The saturation field of the spin-(½, 1) XXZ bond-alternating chain

Each cell n ∈ ℤ has spins aₙ and bₙ of lengths ½ and 1 (ħ = 1), and

H = H₀ − h Sᶻ_total, with H₀ = Σₙ [aˣₙbˣₙ + aʸₙbʸₙ + 2 aᶻₙbᶻₙ + 1.5 (bˣₙaˣₙ₊₁ + bʸₙaʸₙ₊₁) + 3 bᶻₙaᶻₙ₊₁].

Bracket h_sat, the least h at which the polarized state is a ground state.

Bounds are rounded outwards (lower ones down, upper ones up), sometimes with a tiny safety margin, but values after ≈ are rounded to the nearest.

The polarized state has ⟨H₀⟩ = 2 × 1/2 + 3 × 1/2 = 2.5 per cell. A magnon (one spin lowered by a step) of momentum k costs an eigenvalue of h + T, where the Hermitian matrix T has

T_aa = −5, T_bb = −2.5, T_ab = √2 (0.5 + 0.75 e^(−ik)).

With u = cos k, det(h + T) = h² − 7.5h − 1.5u + 10.875. This is h² − 7.5h + 9.375 at k = 0 and h² − 7.5h + 12.375 at k = π. Over all k, the largest root in h occurs at k = 0. Below it a magnon lowers the energy, so h_sat ≥ h₁ = (15 + 5√3)/4 ≈ 5.91506.

For each spin let ν = s − Sᶻ and β = S⁺/√(2s). Then, summing the quadratic form over sites, H = const + β†(h + T)β + V, with

V = Σₙ [2 ν(aₙ)ν(bₙ) + 3 ν(bₙ)ν(aₙ₊₁) + (h − 2.5) ν(bₙ)(ν(bₙ) − 1)/2].

Every part is nonnegative at h₁, so h_sat = h₁ exactly.

For comparison, H is the sum of the translates of

K = aˣ₂bˣ₂ + aʸ₂bʸ₂ + 2 aᶻ₂bᶻ₂ + (3/2) (bˣ₁aˣ₂ + bʸ₁aʸ₂) + 3 bᶻ₁aᶻ₂ − h[aᶻ₂ + (1/2) (bᶻ₁ + bᶻ₂)],

whose polarized state lies below all its states with 1, 2, 3 and 4 magnons beyond h ≈ 6.00000, 3.829, 3.019 and 2.654 respectively (no larger number needs more than the highest of these), so h_sat ≤ 6.00001. Adding to K the best terms that cancel between translates gives 5.91507.

With coupling g on bᶻₙaᶻₙ₊₁, and 2, 3 and 4 magnons kept within spans of only 32, 16 and 10 sites, which can understate or hide their binding:

g | h₁ | reached at | from 2 to 4 magnons | best upper bound on b₁…b₃
−3 | (−3 + √51)/4 ≈ 1.0354 | k = 0 | 1.4008 (N = 3) | 1.4041
0.75 | (33 + √921)/16 ≈ 3.9592 | k = 0 | not needed | 3.9593
1.5 | (21 + √249)/8 ≈ 4.5975 | k = 0 | not needed | 4.5975
4.5 | (39 + 3√41)/8 ≈ 7.2762 | k = 0 | not needed | 7.2762
6 | (24 + √114)/4 ≈ 8.6693 | k = 0 | not needed | 8.6693
9 | (33 + 3√19)/4 ≈ 11.5192 | k = 0 | not needed | 11.5192